Is there a complete gap above band 1 of a hexagonal lattice with plane group p3m1?

An atom in the infinite continuum has H = −∇² + V with

V = 0.8 [cos x + cos y + cos(x − y)] + 0.6 [sin 2x − sin 2y − sin(2x − 2y)].

The coordinates are the phases bᵢ·r of the cell's reciprocal basis, so ∇² = ∂x² + ∂x∂y + ∂y², with energies in units of ħ²b₁²/2m. Reciprocal vectors G = (h, j) have integer entries, and |G|² = h² + hj + j². Bound Δ = min E₂(k) − max E₁(k), over the whole Brillouin zone of the primitive cell.

Bounds are rounded outwards (lower ones down, upper ones up), and squared distances are rounded up. Percentages and bounds on Δ come from the printed numbers, unless marked “before rounding” or “by slope”.

Term by term V ≥ −(0.8×3 + 0.6×3) = −4.2, and subdividing the cell proves V ≥ v = −2.76.

Symmetry and time reversal leave 1/12 of the zone, a triangle with corners Γ = (0, 0), M = (1/2, 0) and K = (1/3, 1/3), where |k|² ≤ 1/3. Plane waves up to a cutoff give upper bounds. On the rest H(k) ≥ d(G) = (|G| − |k|max)² − 2.76. If every d exceeds 0.1, subtracting Σ V|G⟩⟨G|V/(d − 0.1) over them (Schur) gives a lower matrix, whose levels below 0.1 are lower bounds at every k. Where a coarse search puts the edges, the two matrices give:

G² up to | waves | least d | E₁ at K | E₂ at K
3 | 13 | (√4 − 0.577)² − 2.76 ≈ −0.7 | ≤ −0.431, no lower bound | ≤ −0.163, no lower bound
4 | 19 | (√7 − 0.577)² − 2.76 ≈ 1.5 | [−0.807, −0.539] | [−0.282, −0.183]
13 | 55 | (√16 − 0.577)² − 2.76 ≈ 9.0 | [−0.6059, −0.6048] | [−0.21184, −0.21162]
27 | 97 | (√28 − 0.577)² − 2.76 ≈ 19.5 | [−0.605583, −0.605575] | [−0.211772, −0.211771]

With 97 waves, the symmetry points and corners show that Δ ≤ −0.211 + 0.606 = 0.395:

k | levels for V = 0 | E₁ | E₂
Γ | 0, 1 (×6) | [−0.670, −0.669] | [0.012, 0.013]
M | 1/4 (×2) | [−0.615, −0.614] | [−0.194, −0.193]
K | 1/3 (×3) | [−0.606, −0.605] | [−0.212, −0.211]

In between, use that H(k) − |k|² is affine in k. Cut the domain into six cells and freeze the lowest state of each centre. Its energy is at least E₁ and convex in k, so the corners prove E₁ ≤ −0.573:

corners | top Ritz value there
Γ, (1/4, 0), (1/6, 1/6) | −0.650, −0.638, −0.625
(1/6, 1/6), (1/3, 1/12), (1/4, 1/4) | −0.630, −0.616, −0.606
(1/4, 0), M, (1/6, 1/6) | −0.635, −0.573, −0.624
(1/4, 1/4), (1/3, 1/12), K | −0.611, −0.605, −0.583
(1/3, 1/12), (5/12, 1/6), K | −0.602, −0.607, −0.586
(1/3, 1/12), M, (5/12, 1/6) | −0.611, −0.607, −0.602

For E₂, cut the domain afresh, and in each cell add to the lower matrix a large multiple of the projector on the centre's lowest state. That has rank one, so the least eigenvalue μ is still at most E₂. For any point c, μ − |k − c|² is concave in k, so its least value at the corners bounds the whole cell. With rounded entries this gives E₂ ≥ −0.224:

corners | μ there | c | squared distance to c | least difference
Γ, (1/4, 0), (1/6, 1/6) | 0.012, −0.104, −0.129 | (1/6, 1/6) | 0.084, 0.021, 0 | −0.129
(1/6, 1/6), (1/3, 1/12), (1/4, 1/4) | −0.128, −0.172, −0.195 | (1/4, 1/4) | 0.021, 0.021, 0 | −0.195
(1/4, 0), M, (1/6, 1/6) | −0.106, −0.218, −0.127 | M | 0.063, 0, 0.084 | −0.218
(1/4, 1/4), (1/3, 1/12), K | −0.193, −0.175, −0.222 | (0.33, 0.3) | 0.013, 0.047, 0.002 | −0.224
(1/3, 1/12), (5/12, 1/6), K | −0.180, −0.204, −0.220 | (0.33, 0.29) | 0.043, 0.013, 0.003 | −0.223
(1/3, 1/12), M, (5/12, 1/6) | −0.178, −0.196, −0.205 | (0.44, 0.12) | 0.017, 0.011, 0.002 | −0.207

Conversely, E₁ ≥ −0.605583 at K and E₂ ≤ −0.211771 there too, so Δ ≤ 0.393812. The slack is the distance to that, as a share of its size. Now bisect the worst cell repeatedly, each half keeping its parent's bound if that is better. Here the corner values and distances aren't rounded. For comparison, the last column uses only that √(E + 2.76) has slope at most 1 in k, with at least as many cells.

cells | max E₁ ≤ | min E₂ ≥ | Δ ≥ | slack | time | Δ ≥, by slope
1 + 1 | −0.526 | −0.255 | 0.271 | 31% | 26 ms | −1.662
6 + 6 | −0.573 | −0.223 | 0.350 | 11% | 0.2 s | −0.583
24 + 24 | −0.60494 | −0.21182 | 0.39312 | 0.18% | 0.8 s | −0.023
100 + 24 | −0.605575 | −0.211811 | 0.393764 | 0.012% | 1.6 s | 0.212

So 0.393764 ≤ Δ ≤ 0.393812, and the gap is complete. Before rounding, the cutoff's uncertainty in the two levels behind the upper bound makes up 17% of this interval. Discarding the cells whose bounds rule them out puts the maximum within 0.017 of K and the minimum within 0.016 of K, up to symmetry.

The same proof at other depths gives:

V scaled by | max E₁ | min E₂ | Δ
0.25 | [0.192, 0.193] | [0.219, 0.220] | [0.026, 0.028]
0.5 | [−0.019, −0.018] | [0.086, 0.087] | [0.104, 0.106]
0.75 | [−0.288, −0.287] | [−0.059, −0.058] | [0.228, 0.230]
1 | [−0.605583, −0.605575] | [−0.211811, −0.211771] | [0.393764, 0.393812]